The 3pπ level of ON¹⁴⁺ at R = 0.4 bohr

An electron in ℝ³ has H = −½Δ − 8/r_A − 7/r_B in atomic units, with A and B fixed 0.4 apart. In ξ = (r_A+r_B)/0.4 and η = (r_B−r_A)/0.4, 3pπ has axial angular momentum m = 1, one node in ξ and no node in η. We enclose the 3pπ eigenvalue E.

Bounds are rounded outwards (lower ones down, upper ones up). Gaps and percentages come from the printed numbers, unless stated otherwise.

At R = 0 the level is the 3p state of charge 15, at −25/2. At large R, 3pπ becomes A's n = 3 parabolic state with n₁ = 1, n₂ = 0, at −32/9.

With E = −(25/2)p², 2r_Ar_B(H−E) splits into
X = −∂(ξ²−1)∂ + 1/(ξ²−1) + p²(ξ²−1) − 6ξ on ξ > 1 and Y = −∂(1−η²)∂ + 1/(1−η²) + p²(1−η²) − 0.4η on |η| < 1.
Let α be X's second eigenvalue, and β Y's lowest. Both grow with p, and they cancel at the p of 3pπ. So any p and λ with α ≥ λ ≥ −β prove E ≥ −(25/2)p², and the reverse inequalities prove the reverse.

For a lower bound take p = 0.92 and λ = −2.65, and put ν = 6/2p = 75/23 and x = 1.84(ξ−1). Expand in Laguerre functions, f = √x e^(−x/2) Σ cₖLₖ⁽¹⁾(x), whose squared norms go as the binomials C(k+1,1). X is the diagonal 3.68(k+1) − ν(ν−1) − 6, plus D†D with D = x d/dx + x/2 − 52/23, minus 0.92/(x+3.68). D†D is a sum of squares that link neighbouring k. The last term is −1/4 plus more squares, since f²x/(x+3.68) is the minimum of (f−d)² + xd²/3.68 over a second series d with coefficients dₖ. Dropping the squares that reach k ≥ 3 can only lower X + 2.65. It leaves a diagonal tail ≥ 3.74 and this form, exact in the proof and rounded here:
−7.292c₀² − 7.225c₁² + 0.2028c₂² + (1.761c₀ + 2c₁)² + 2(0.7609c₁ + 3c₂)² + 0.25(c₀ − d₀)² + 0.5(c₁ − d₁)² + 0.75(c₂ − d₂)² + 0.1359(d₀ − d₁)² + 0.4076(d₁ − d₂)².
Gaussian elimination, here and below on the exact form, gives the pivots 0.386 (d₀), −4.10 (c₀), 0.998 (d₁), 1.12 (c₁), 0.942 (d₂), 0.354 (c₂). Each negative one counts an eigenvalue under λ, and with one negative pivot, α ≥ −2.65.

On series Σ (2l+1)uₗPₗ⁽¹⁾(η) of associated Legendre functions, Y − 2.65 has the form Σ C(l+1,2)[(2l+1)(l²+l−3.05)uₗ² + 0.4(l+2)(uₗ−uₗ₊₁)² + 0.8464(l+2)(l+3)(uₗ−uₗ₊₂)²/(2l+3)]. Dropping the squares that reach l ≥ 5 leaves a tail ≥ 26.95 and this symmetric 4×4 band matrix:
l | diagonal | to l+1 | to l+2 | pivot
1 | 0.08136 | −1.2 | −2.031 | 0.0814
2 | 57.50 | −4.8 | −7.255 | 39.8
3 | 394.7 | −12 | – | 314
4 | 1545 | – | – | 1542
With no negative pivot, β ≥ 2.65 and E ≥ −(25/2)(0.92)² ≥ −10.58.

For an upper bound keep every square, but set the coefficients with k ≥ 3 or l ≥ 5 to zero, which can only raise α and β. At p = 0.915, λ = −2.7 and ν = 200/61, X + 2.7 gives
−7.361c₀² − 7.402c₁² − 0.1233c₂² + (1.779c₀ + 2c₁)² + 2(0.7787c₁ + 3c₂)² + 3(−0.2213c₂)² + 0.25(c₀ − d₀)² + 0.5(c₁ − d₁)² + 0.75(c₂ − d₂)² + 0.1366(d₀ − d₁)² + 0.4098(d₁ − d₂)² + 0.8197d₂²,
with pivots 0.387 (d₀), −4.11 (c₀), 1.00 (d₁), 1.06 (c₁), 1.76 (d₂), −1.91 (c₂), so α < −2.7. Y − 2.7 gives Σ C(l+1,2)[(2l+1)(l²+l−3.1)uₗ² + 0.4(l+2)(uₗ−uₗ₊₁)² + 0.837225(l+2)(l+3)(uₗ−uₗ₊₂)²/(2l+3)], which is about −0.091 at (u₁, u₂, u₃, u₄) = (1, 0, 0, 0). So β < 2.7 and E < −10.46.

Keeping N Laguerre and L Legendre terms, and tuning p, gives these bounds on E. The spreads are the distances between the two bounds on α, and on β, at the true p.
N | L | α spread | β spread | lower | upper | gap/(−E) | time
0 | 0 | – | – | −16.0 | none | – | 6 ms
3 | 2 | 0.004 | 0.7 | −11.39 | −10.54 | 8.1% | 7 ms
3 | 4 | 0.004 | 0.0002 | −10.5557 | −10.5513 | 0.042% | 7 ms
4 | 4 | 0.0002 | 0.0002 | −10.55430 | −10.55385 | 0.0043% | 7 ms
5 | 6 | 3×10⁻⁵ | 7×10⁻⁹ | −10.554030 | −10.554001 | 0.00027% | 7 ms
6 | 6 | 4×10⁻⁶ | 7×10⁻⁹ | −10.5540200 | −10.5540156 | 4.2×10⁻⁵% | 9 ms
8 | 6 | 2×10⁻⁷ | 7×10⁻⁹ | −10.55401825 | −10.55401807 | 1.7×10⁻⁶% | 8 ms
The first row, with no squares, solves 8p + 3/p − 9/p² = 4.65. With long cuts but one whole group of squares omitted, the bound is −14.0 without D†D (33% too low), −11.39 without p²(1−η²) (7.9% too low), −11.00 without 0.4(1−η) (4.2% too low) and −10.66 without the differences of the dₖ (1.0% too low).

Uncertified, the eigenfunctions of X and Y for 3pπ have ⟨ξ⟩ = 2.867, ⟨ξ²⟩ = 11.55, ⟨η⟩ = 0.044 and ⟨η²⟩ = 0.209. So ⟨1/r_A⟩ = 5(2.867 + 0.044)/(11.55 − 0.209) = 1.28, ⟨1/r_B⟩ = 5(2.867 − 0.044)/(11.55 − 0.209) = 1.24. Their unrounded values give ⟨−½Δ⟩ = 8.42 and, by the virial theorem, dE/dR = 5.3.

Going through the united atom's n = 3 shell, cuts that reach a gap of 0.01% before rounding give:
level | ξ, η nodes | p | N | L | E
3sσ | 2, 0 | 0.86 | 6 | 4 | [−9.1742, −9.1735]
3pσ | 1, 1 | 1.1 | 4 | 5 | [−14.193, −14.191]
3pπ | 1, 0 | 0.92 | 4 | 4 | [−10.555, −10.553]
3dσ | 0, 2 | 1.1 | 3 | 6 | [−14.478, −14.476]
3dπ | 0, 1 | 1.0 | 3 | 5 | [−12.916, −12.914]
3dδ | 0, 0 | 0.96 | 3 | 3 | [−11.474, −11.473]
This proves 3dσ < 3pσ < 3dπ < 3dδ < 3pπ < 3sσ.